A moment hierarchy for spins 1/2 on a polyhedron of 8 triangles, 3 pentagons and 3 heptagons

All 18 sites have spin s = 1/2. H = Σ J Sᵢ·Sⱼ over 30 bonds:
J = 1 on the path 1–2–…–18, 1–10, 1–13, 2–4, 3–6, 3–7, 4–6, 5–15, 8–18, 9–11, 11–17, 12–14, 12–17, 16–18
It has 262,144 states and 6 site symmetries. Enclose its ground-state energy E₀.

Bounds are rounded outwards (lower ones down, upper ones up). Gaps and percentages come from the printed bounds.

Luttinger–Tisza. As a matrix, J + diag(μ) ⪰ 0 for μ = 3 on {1,8,15} and 2 on {2…7,9…14,16,17,18}. Then H + ½Σ μSᵢ² is a sum of squares, and E₀ ≥ −½Σ μ s(s+1) = −½(3×3×0.75 + 15×2×0.75) ≥ −14.6250. With s² instead, unentangled states have ⟨H⟩ ≥ −4.8750.

Or split H into solvable pieces and their symmetry images, and add up the minima. S(A) sums the spins on the sites A:
  S₁·S(2,10,13) ≥ −(1/2)×(3/2 + 1) = −1.25; likewise S₈·S(7,9,18) and S₁₅·S(5,14,16)
  0.5 S(2,3,4)² ≥ 0.5×(1/2)×(3/2) = 0.375; likewise S(3,6,7)² and S(4,5,6)²
  0.5 S(9,10,11)² ≥ 0.5×(1/2)×(3/2) = 0.375; likewise S(12,13,14)² and S(16,17,18)²
  0.5 S(11,12,17)² ≥ 0.5×(1/2)×(3/2) = 0.375
Subtract the squares' s(s+1) terms, 10.5×0.75 = 7.875. So E₀ ≥ −3×1.25 + 3×0.375 + 3×0.375 + 0.375 − 7.875 = −9. Luttinger–Tisza's optimum would make S₁·S(2,10,13) ≈ −2.2, below its minimum.

Singlets on 1–13, 2–3, 4–5, 6–7, 8–18, 9–10, 11–17, 12–14, 15–16 give E₀ ≤ −9×0.75 = −6.75.

Matrix-product states of spin 0 keeping 10, 30, 100 and 126 multiplets (1 s) certify E₀ ≤ −8.1495, −8.2273, −8.2285 and −8.2285. From below, minimize ⟨H⟩ over moments that obey ⟨O†O⟩ ≥ 0 for O in a growing span of operators, and two commutator conditions that any ground state meets. Quadratics are Sᵢ·Sⱼ, Sᵢ×Sⱼ and the symmetric traceless tensors SᵢᵃSⱼᵇ. Gaps are relative to the best trial energy, −8.2285:
  the identity and the 18 spins, which is Luttinger–Tisza with the best μ (32 moments, <0.1 s): E₀ ≥ −14.6250, gap 78%
  + quadratics on the 30 bonds (229 moments, <0.1 s): E₀ ≥ −9.0297, gap 9.7%
  + quadratics on 75 pairs within distance 2 (985 moments, 0.8 s): E₀ ≥ −8.7632, gap 6.5%
  + quadratics on all 153 pairs (1616 moments, 4 s): E₀ ≥ −8.5744, gap 4.2%
  + ⟨[H, Sᵢ·Sⱼ×Sₖ]⟩ = 0 (1616 moments, 4 s): E₀ ≥ −8.5524, gap 3.9%
  + ⟨[O†, [H, O]]⟩ ≥ 0 (1616 moments, 16 s): E₀ ≥ −8.5130, gap 3.5%
  + Sᵢ(Sⱼ·Sₖ) and Sᵢ·Sⱼ×Sₖ on connected sites (4111 moments, 49 s): E₀ ≥ −8.3266, gap 1.2%
So −0.46259 ≤ E₀/18 ≤ −0.45713. Entanglement gains at least −4.875 + 8.2285 = 3.3535, and the enclosure's width, 0.0981, is 2.9% of that.

The quadratics gain 6.0506 in reaching −8.5744. That bound falls to −8.7112 (2% of the gain lost) without Sᵢ·Sⱼ, falls to −8.6734 (2% of the gain lost) without Sᵢ×Sⱼ and falls to −8.6072 (under 1% of the gain lost) without the tensors.

Uncertified mean ⟨Sᵢ·Sⱼ⟩ in the last relaxation (trial state in brackets), for 48 of the 153 pairs:
  distance 1: −0.370 (−0.348) on 3 pairs like 1–2, −0.397 (−0.401) on 6 pairs like 1–10, −0.232 (−0.225) on 6 pairs like 2–3, −0.236 (−0.248) on 3 pairs like 3–4, −0.252 (−0.233) on 3 pairs like 9–10, −0.212 (−0.215) on 6 pairs like 9–11, −0.236 (−0.232) on 3 pairs like 11–12
  distance 2: 0.076 (0.069) on 6 pairs like 1–3
  distance 3: 0.055 (0.064) on 6 pairs like 1–5
  distance 4: 0.052 (0.055) on 6 pairs like 1–16
The pieces' gap of 9.4% arises as the trial state's unrounded correlations give S₁·S(2,10,13) ≈ −1.15 against −1.25, 0.5 S(2,3,4)² ≈ 0.43 against 0.375, 0.5 S(9,10,11)² ≈ 0.46 against 0.375 and 0.5 S(11,12,17)² ≈ 0.43 against 0.375.

With ⟨H⟩ at most the trial energy, quadratics and commutators certify that in any ground state ⟨Sᵢ·Sⱼ⟩, averaged over the 6 pairs like 9–11, is in [−0.376, −0.082], out of [−0.75, 0.25]. Likewise S(S+1) ≤ 3.4, so the total spin is at most 1.